Density-matrix bounds for H₂PSeH as the orbital space grows

The model geometry is Cs, with these bond lengths in Å: P–Se 2.27; P–H1, P–H2 1.42; Se–H3 1.47. Angles: H1–P–Se 97°, H3–Se–P 93°. Dihedral: H1–P–Se–H3 133°. H(M) is the Coulomb Hamiltonian of 10 electrons in the 5 highest filled orbitals of restricted Hartree–Fock/def2-SVP and the first M − 5 of their MP2 natural virtual orbitals, with 21 inner orbitals (16 a′, 5 a″) kept full. This finite model is defined by its integrals in double precision, and its lower bounds say nothing about the continuum.

Orbitals (Cs labels; main atomic weights; outer means beyond the valence shells):
1 (a″): σ(P–H); H1/H2 1s 49%, P 3p 45%
2 (a′): σ(Se–H3); Se 4p 52%, H3 1s 29%
3 (a′): σ(P–Se, P–H); P 3p 40%, Se 4p 34%
4 (a′): mixed; P 3p 57%, Se 4p 24%
5 (a″): Se 4p
6 (a′): σ*(P–Se); Se 4p 39%, P 3p 39%, non-valence 10%
7 (a″): σ*(P–H); P 3p 47%, H1/H2 1s 34%, non-valence 17%
8 (a′): σ*(Se–H3); Se 4p 27%, H3 1s 27%, non-valence 32%
9 (a′): partly outer
10 (a″), 11 (a″): outer Se d

E(M) is its lowest singlet eigenvalue, in millihartree (mEh) from the Hartree–Fock determinant Φ, at −2741.9257 hartree. How tight are the lower bounds at M = 6, 8, 9, 10 and 11, and does a bound for one space hold in the next?

Energy bounds are rounded outwards (lower ones down, upper ones up), and the tabulated MP2, CCSD and CCSD(T) energies towards E. The gaps and percentages that follow come from the printed numbers, and are rounded up where marked ≤.

⟨H⟩ is linear in the one- and two-electron density matrices (the moments), so its minimum under conditions that every state obeys is a lower bound, here certified in interval arithmetic. The minimizing moments are called the optimum. With annihilators a, occupations n = a†a and their total N, ⟨B†B⟩ ≥ 0 for any linear combination B of monomials aa (D), a†a† (Q) or a†a (G). For aaa (T1) or a†aa (T2), the three-electron terms cancel in ⟨B†B + BB†⟩ ≥ 0. The moments are spin-invariant, and obey the sum rules ⟨X(N − 10)⟩ = ⟨XS_z⟩ = 0 for X = 1 or a†a.

The MP2 occupations of orbitals 6 to 11 are 0.026, 0.019, 0.019, 0.013, 0.012, 0.011. Full CI gives the trial states Ψ, which are numerically exact.
M | determinants | totally symmetric singlet functions | distinct moments | E ≤
6 | C(6,5)² = 36 | 13 | 204 | −10.0851
8 | C(8,5)² = 3,136 | 606 | 583 | −36.7747
9 | C(9,5)² = 15,876 | 2,688 | 918 | −49.428
10 | C(10,5)² = 63,504 | 9,772 | 1,358 | −65.13
11 | C(11,5)² = 213,444 | 30,592 | 1,957 | −81.23

Lower bounds, each with its gap over the correlation energy −E(M) and its seconds (– was not run):
M | DQ | DQG | DQG+T1 | DQG+T1+T2
6 | −10.0852 (≤ 0.0010%, 0.02) | −10.0852 (≤ 0.0010%, 0.05) | −10.0852 (≤ 0.0010%, 0.08) | −10.0852 (≤ 0.0010%, 0.3)
8 | −132.8 (261%, 0.09) | −43.55 (18%, 0.2) | −40.03 (8.9%, 0.5) | −36.8907 (0.32%, 3.8)
9 | −288 (483%, 0.2) | −65.09 (32%, 0.4) | −55.19 (12%, 1.2) | −49.701 (0.55%, 11)
10 | −589 (804%, 0.7) | −87.3 (34%, 1.0) | −73.08 (12%, 2.8) | –
11 | −915 (1026%, 1.7) | −106.4 (31%, 2.5) | −92.52 (14%, 6.8) | –
At M = 6 there are only two holes, for which Q is exact.

At M = 8 (moments are uncertified), the DQG optimum violates T1, for example on orbitals 5 [Se 4p], 7 [σ*(P–H)] and 8 [σ*(Se–H3)]. Take B₁ = a₈↑a₇↓a₅↑ and B₂ = a₈↓a₇↑a₅↑ (braces are anticommutators).
rounded mean of | Ψ | DQG
{B₁†, B₁} = n₅↑n₇↓n₈↑ + (1−n₅↑)(1−n₇↓)(1−n₈↑) = 1 − n₅↑ − n₇↓ − n₈↑ + n₅↑n₇↓ + n₅↑n₈↑ + n₇↓n₈↑ | 0.0015 | 0.0003
{B₂†, B₂} = n₅↑n₇↑n₈↓ + (1−n₅↑)(1−n₇↑)(1−n₈↓) | 0.0008 | 0.0003
{B₁†, B₂} = [n₅↑ + (1−n₅↑)]a†₇↓a†₈↑a₈↓a₇↑ = a†₇↓a†₈↑a₈↓a₇↑ | 0.0001 | 0.0012
In the last column the cross term's size exceeds the Cauchy–Schwarz limit √(0.0003×0.0003) = 0.0003. For B = B₁ − B₂, ⟨B†B + BB†⟩ = 0.0003 + 0.0003 − 2×0.0012 = −0.0018, against 0.0021 in Ψ. Alone, this 2×2 block gains next to nothing.

At M = 8, the DQG optimum violates T2, for example on orbitals 3 [σ(P–Se, P–H)], 5 [Se 4p], 7 [σ*(P–H)] and 8 [σ*(Se–H3)]. Take B₁ = a†₃↑a₈↑a₅↑ and B₂ = a†₈↓a₈↑a₇↓.
rounded mean of | Ψ | DQG
{B₁†, B₁} = (1−n₃↑)n₅↑n₈↑ + n₃↑(1−n₅↑)(1−n₈↑) = n₃↑ − n₃↑n₅↑ − n₃↑n₈↑ + n₅↑n₈↑ | 0.0024 | 0.0011
{B₂†, B₂} = n₇↓n₈↑(1−n₈↓) + (1−n₇↓)(1−n₈↑)n₈↓ | 0.0033 | 0.0001
{B₁†, B₂} = [n₈↑ + (1−n₈↑)]a†₅↑a†₈↓a₇↓a₃↑ = a†₅↑a†₈↓a₇↓a₃↑ | 0.0005 | 0.0020
In the last column the cross term's size exceeds the Cauchy–Schwarz limit √(0.0011×0.0001) = 0.0003. For B = B₁ − B₂, ⟨B†B + BB†⟩ = 0.0011 + 0.0001 − 2×0.0020 = −0.0028, against 0.0047 in Ψ. Alone, this 2×2 block gives E ≥ −43.46, closing 1.3% of the gap.

At M = 9, the DQG optimum violates T1, for example on orbitals 2 [σ(Se–H3)], 4 [mixed], 5 [Se 4p] and 8 [σ*(Se–H3)]. Take B₁ = a₈↑a₅↑a₄↑ and B₂ = a₈↑a₅↑a₂↑.
rounded mean of | Ψ | DQG
{B₁†, B₁} = n₄↑n₅↑n₈↑ + (1−n₄↑)(1−n₅↑)(1−n₈↑) = 1 − n₄↑ − n₅↑ − n₈↑ + n₄↑n₅↑ + n₄↑n₈↑ + n₅↑n₈↑ | 0.0070 | 0.0023
{B₂†, B₂} = n₂↑n₅↑n₈↑ + (1−n₂↑)(1−n₅↑)(1−n₈↑) | 0.0023 | −0.0001
{B₁†, B₂} = [n₅↑n₈↑ − (1−n₅↑)(1−n₈↑)]a†₄↑a₂↑ = −(1 − n₅↑ − n₈↑)a†₄↑a₂↑ | −0.0022 | −0.0025
The last column's −0.0001 for B₂ is already impossible, and the cross term makes it worse. For B = B₁ + B₂, ⟨B†B + BB†⟩ = 0.0023 − 0.0001 − 2×0.0025 = −0.0028, against 0.0049 in Ψ. Alone, this 2×2 block gives E ≥ −65.01, closing 0.5% of the gap.

At M = 9, the DQG optimum violates T2, for example on orbitals 2 [σ(Se–H3)], 3 [σ(P–Se, P–H)], 4 [mixed], 7 [σ*(P–H)] and 9 [partly outer]. Take B₁ = a†₇↓a₉↑a₃↑, B₂ = a†₇↓a₉↑a₄↑ and B₃ = a†₇↓a₉↑a₂↑.
rounded mean of | Ψ | DQG
{B₁†, B₁} = n₃↑(1−n₇↓)n₉↑ + (1−n₃↑)n₇↓(1−n₉↑) = n₇↓ − n₃↑n₇↓ + n₃↑n₉↑ − n₇↓n₉↑ | 0.0066 | 0.0059
{B₂†, B₂} = n₄↑(1−n₇↓)n₉↑ + (1−n₄↑)n₇↓(1−n₉↑) | 0.0056 | 0.0049
{B₃†, B₃} = n₂↑(1−n₇↓)n₉↑ + (1−n₂↑)n₇↓(1−n₉↑) | 0.0041 | 0.0009
{B₁†, B₂} = [(1−n₇↓)n₉↑ − n₇↓(1−n₉↑)]a†₃↑a₄↑ = −(n₇↓ − n₉↑)a†₃↑a₄↑ | −0.0024 | −0.0036
{B₁†, B₃} = [(1−n₇↓)n₉↑ − n₇↓(1−n₉↑)]a†₃↑a₂↑ = −(n₇↓ − n₉↑)a†₃↑a₂↑ | 0.0004 | 0.0031
{B₂†, B₃} = [(1−n₇↓)n₉↑ − n₇↓(1−n₉↑)]a†₄↑a₂↑ = −(n₇↓ − n₉↑)a†₄↑a₂↑ | 0.0002 | 0.0017
For B = B₁ + B₂ − B₃, the last column gives ⟨B†B + BB†⟩ = 0.0059 + 0.0049 + 0.0009 − 2×0.0036 − 2×0.0031 − 2×0.0017 = −0.0051, against 0.0103 in Ψ. Alone, this 3×3 block gives E ≥ −65.02, closing 0.4% of the gap.

The best bounds enclose the fall in E at each step. The last two columns name the first trial state that lies below the smaller space's lower bound.
step | at least | at most | undercuts DQG | undercuts DQ
6 → 8 | −10.0852 − (−36.7747) = 26.6895 | −10.0851 − (−36.8907) = 26.8056 | M = 8 | M = 8
8 → 9 | −36.8907 − (−49.428) = 12.5373 | −36.7747 − (−49.701) = 12.9263 | M = 9 | none here
9 → 10 | −49.701 − (−65.13) = 15.429 | −49.428 − (−73.08) = 23.652 | M = 10 | none here
10 → 11 | −73.08 − (−81.23) = 8.15 | −65.13 − (−92.52) = 27.39 | none here | none here
So a bound does not carry over: the best one for M = 6, 8, 9 or 10 is provably false in the next space.

Floating-point approximations, and the side of E(M) on which the bounds put them:
M | MP2 | CCSD | CCSD(T)
6 | −6.7 above | −10.0851 undecided | −10.0851 undecided
8 | −25.7 above | −36.57 above | −36.713 above
9 | −35.2 above | −49.14 above | −49.347 above
10 | −48.6 above | −64.71 above | −65.01 above
11 | −64.1 above | −80.68 above | −81.04 above
With all 39 virtual orbitals, MP2 gives −160.3.